H in a cavity of radius 1 and in an electric field of 1: a two-sided bound from Temple's inequality, and the terms that raise the lower bound

An electron moves at distance r from a nucleus of charge 1 fixed at the origin. An electric field of 1 is parallel to z. A hard wall confines it to r ≤ 1. E is the ground-state energy. In atomic units
  H = −∇²/2 + V, with V = z − 1/r.
The task is to bound E from both sides, without a basis set. Proved bounds are rounded outwards at each step, starting from unrounded values. The window and the final percentages come from the printed energies, and a number after “at most” is rounded up.

The configurations are |z| ≤ r with r ≤ 1. The lowest state is unique and has no nodes, so it is a function of r and z. With Δ = ∇²,
  |∇r|² = 1, |∇z|² = 1, ∇r·∇z = z/r, Δr = 2/r, Δz = 0.

Let E₁ be the next level among states of this form, or the start of their continuum if there is none. On these states (H − E)(H − E₁) ≥ 0, as no level lies between. For a trial state with mean ⟨H⟩ < E₁ and variance σ² = ⟨H²⟩ − ⟨H⟩², that gives
  ⟨H⟩ − σ²/(E₁ − ⟨H⟩) ≤ E ≤ ⟨H⟩ (Temple's inequality).
E₁ may be replaced by a proved lower bound that is still above ⟨H⟩, but not by a variational estimate, which is too high. So first bound E₁ from below.

Share the kinetic energy between K = −κ∇²/2 − 1/r and L = −η²∇²/2 + z, with κ + η² = 1.
Take K first, without the wall. This is hydrogen-like, with levels −1/(2κn²), and among all states with this angular momentum about the axis there is one with n = 1 below those with n = 2. So its two lowest levels are at least K₀ = −1/(2κ) and K₁ = −1/(8κ).
Now take L. Inside the wall, the potential z is at least −1. The kinetic energy's levels are η²j²/2, where for the two lowest of this symmetry j is the first zero of the Bessel function of order 1/2 (j² > 9.86) or 3/2 (j² > 20.19). So its two lowest levels are at least L₀ = 4.93η² − 1 and L₁ = 10.09η² − 1.
By Weyl's inequality, E₁ is at least K₁ + L₀ and at least K₀ + L₁. Scan η from 0 to 0.95 in steps of 0.05. Some of the results, including the best, are:
  η | K₁ + L₀ | K₀ + L₁
  0 | −1.13 | −1.50
  0.3 | −0.70 | −0.65
  0.6 | 0.57 | 1.85
  0.9 | 2.33 | 4.54
The best is η = 0.9, which proves E₁ ≥ 4.54.

So use E₁ ≥ 4.54. Now take ψ = wP exp(−S), where w = 1 − r vanishes on the wall. For any function g,
  H(g exp(−S)) = (Wg + ∇S·∇g − Δg/2) exp(−S), with W = V + ΔS/2 − |∇S|²/2.
The variance is the mean square of Hψ/ψ − ⟨H⟩, the deviation of the local energy. Each round shows how much of it lies in a few regions, but chooses its term by scanning a fixed list of 18 terms for P and 3 for S, with S limited to three terms in all. A constant in a denominator is tried at two values, and the better is used. Terms are ranked by the lower bound that they give. The best term, one of the next four, the one with the lowest ⟨H⟩ and a few drawn at random are shortlisted and optimized more thoroughly, and the best of them is kept. A large variational calculation, which is no part of the proof, is done first to set the regions and the constants, to measure gains and to judge when to stop.
The tables below are only computed. Those of the shortlists use unrounded values, and leave out near-ties with the best. For each state that is kept, P is optimized again after S is rounded, and ⟨H⟩ and σ² are enclosed by quadrature with rigorous error bounds.

Start with S = 0.4r and P = 1.
Then ⟨H⟩ ≈ 2.3914 and σ² ≤ 1.30. Temple's correction is at most 1.30/2.14 ≤ 0.608, which proves 1.783 ≤ E ≤ 2.392.

Round 1. Of four regions, which may overlap, those with the most variance are:
  region | probability | share of σ² | mean deviation there
  r < 0.21 | 9% | 35% | 1.3
  r > 0.74 | 9% | 52% | 1.6
  z > 0.39 | 10% | 20% | 0.7
With all the parameters optimized again for each shortlisted term:
  term | its coefficient | ⟨H⟩ | σ² | lower bound
  z³ in P | no gain (meaning under about 1% of what is left to gain)
  z/(1 + r) in P | −0.20 | 2.37776 | 1.22 | 1.812
  r² in P | −0.34 | 2.37446 | 0.101 | 2.3277
  r² in S | 0.49 | 2.37406 | 0.0861 | 2.3343
  z² in P | −0.29 | 2.39563 | 1.03 | 1.916
Keep r² in S. Rounded, S = −0.01r + 0.49r² and P = 1.
Then ⟨H⟩ ≈ 2.37409 and σ² ≤ 0.0863. Temple's correction is at most 0.0863/2.16 ≤ 0.0400, which proves 2.3340 ≤ E ≤ 2.3741.

Round 2. Of four regions, which may overlap, those with the most variance are:
  region | probability | share of σ² | mean deviation there
  r > 0.74 | 8% | 21% | −0.07
  z < −0.44 | 7% | 29% | −0.60
  z > 0.39 | 9% | 26% | 0.48
With all the parameters optimized again for each shortlisted term:
  term | its coefficient | ⟨H⟩ | σ² | lower bound
  1/(1 + r − z) in P | −0.11 | 2.36693 | 0.0548 | 2.3417
  r²z in P | −0.027 | 2.37247 | 0.0790 | 2.3360
  z in S | 0.14 | 2.36035 | 0.0134 | 2.3542
  z³/r in P | −0.053 | 2.37126 | 0.0738 | 2.3373
  r in P | −0.41 | 2.37399 | 0.0844 | 2.3350
Keep z in S. Rounded, S = −0.01r + 0.49r² + 0.14z and P = 1.
Then ⟨H⟩ ≈ 2.360277 and σ² ≤ 0.0133. Temple's correction is at most 0.0133/2.17 ≤ 0.00613, which proves 2.35414 ≤ E ≤ 2.36028.

Round 3. Of four regions, which may overlap, those with the most variance are:
  region | probability | share of σ² | mean deviation there
  r > 0.74 | 8% | 53% | −0.05
  z < −0.44 | 8% | 46% | −0.11
  z > 0.39 | 8% | 18% | 0.05
With all the parameters optimized again for each shortlisted term:
  term | its coefficient | ⟨H⟩ | σ² | lower bound
  r²z in P | 0.052 | 2.359711 | 0.00357 | 2.35807
  z³/r in P | 0.036 | 2.360144 | 0.0109 | 2.35513
  rz² in P | −0.015 | 2.360306 | 0.0129 | 2.35439
  rz in P | 0.057 | 2.359848 | 0.00695 | 2.35666
Keep r²z in P. Rounded, S = −0.01r + 0.486r² + 0.19z and P = 1 + 0.05r²z.
Then ⟨H⟩ ≈ 2.359701 and σ² ≤ 0.00364. Temple's correction is at most 0.00364/2.18 ≤ 0.00167, which proves 2.35803 ≤ E ≤ 2.35971.

Round 4. Of four regions, which may overlap, those with the most variance are:
  region | probability | share of σ² | mean deviation there
  r < 0.21 | 8% | 18% | 0.015
  r > 0.74 | 8% | 38% | −0.04
  z < −0.44 | 8% | 31% | −0.06
With all the parameters optimized again for each shortlisted term:
  term | its coefficient | ⟨H⟩ | σ² | lower bound
  z² in P | no gain
  z³ in P | no gain
  1/(1 + r) in P | 0.24 | 2.359656 | 0.00198 | 2.35875
  rz² in P | −0.0069 | 2.359707 | 0.00348 | 2.35811
  z²/r in P | no gain
  r³ in P | −0.047 | 2.359646 | 0.00148 | 2.35897
Keep r³ in P. Rounded, S = 0.007r + 0.42r² + 0.185z and P = 1 + 0.047r²z − 0.046r³.
Then ⟨H⟩ ≈ 2.3596460 and σ² ≤ 0.00149. Temple's correction is at most 0.00149/2.18 ≤ 6.84×10⁻⁴, which proves 2.358962 ≤ E ≤ 2.359647.

Round 5. Of four regions, which may overlap, those with the most variance are:
  region | probability | share of σ² | mean deviation there
  r < 0.21 | 8% | 32% | −0.013
  r > 0.74 | 8% | 20% | −0.017
  z < −0.44 | 8% | 18% | −0.037
With all the parameters optimized again for each shortlisted term:
  term | its coefficient | ⟨H⟩ | σ² | lower bound
  rz in P | −0.085 | 2.3596066 | 1.30×10⁻⁴ | 2.359547
  z³ in P | no gain
  z/(1 + r) in P | 0.099 | 2.3596089 | 2.36×10⁻⁴ | 2.359501
  z²/r in P | no gain
  r in P | −0.58 | 2.3596194 | 6.49×10⁻⁴ | 2.359322
  z in P | 0.055 | 2.3596443 | 0.00142 | 2.358991
Keep rz in P. Rounded, S = 0.005r + 0.425r² + 0.16z and P = 1 + 0.106r²z − 0.043r³ − 0.085rz.
Then ⟨H⟩ ≈ 2.35960659 and σ² ≤ 1.33×10⁻⁴. Temple's correction is at most 1.33×10⁻⁴/2.18 ≤ 6.11×10⁻⁵, which proves 2.3595454 ≤ E ≤ 2.3596066.
In one more round, the computed lower bound comes within the search's tolerance of the large calculation's E, and the search stops without proving it.

The window is 6.1×10⁻⁵ wide. The large variational calculation gives E ≈ 2.3596047 and E₁ ≤ 8.28 (computed). So 97% of the window lies below E, and a better bound on E₁ could cut Temple's correction by at most 64%.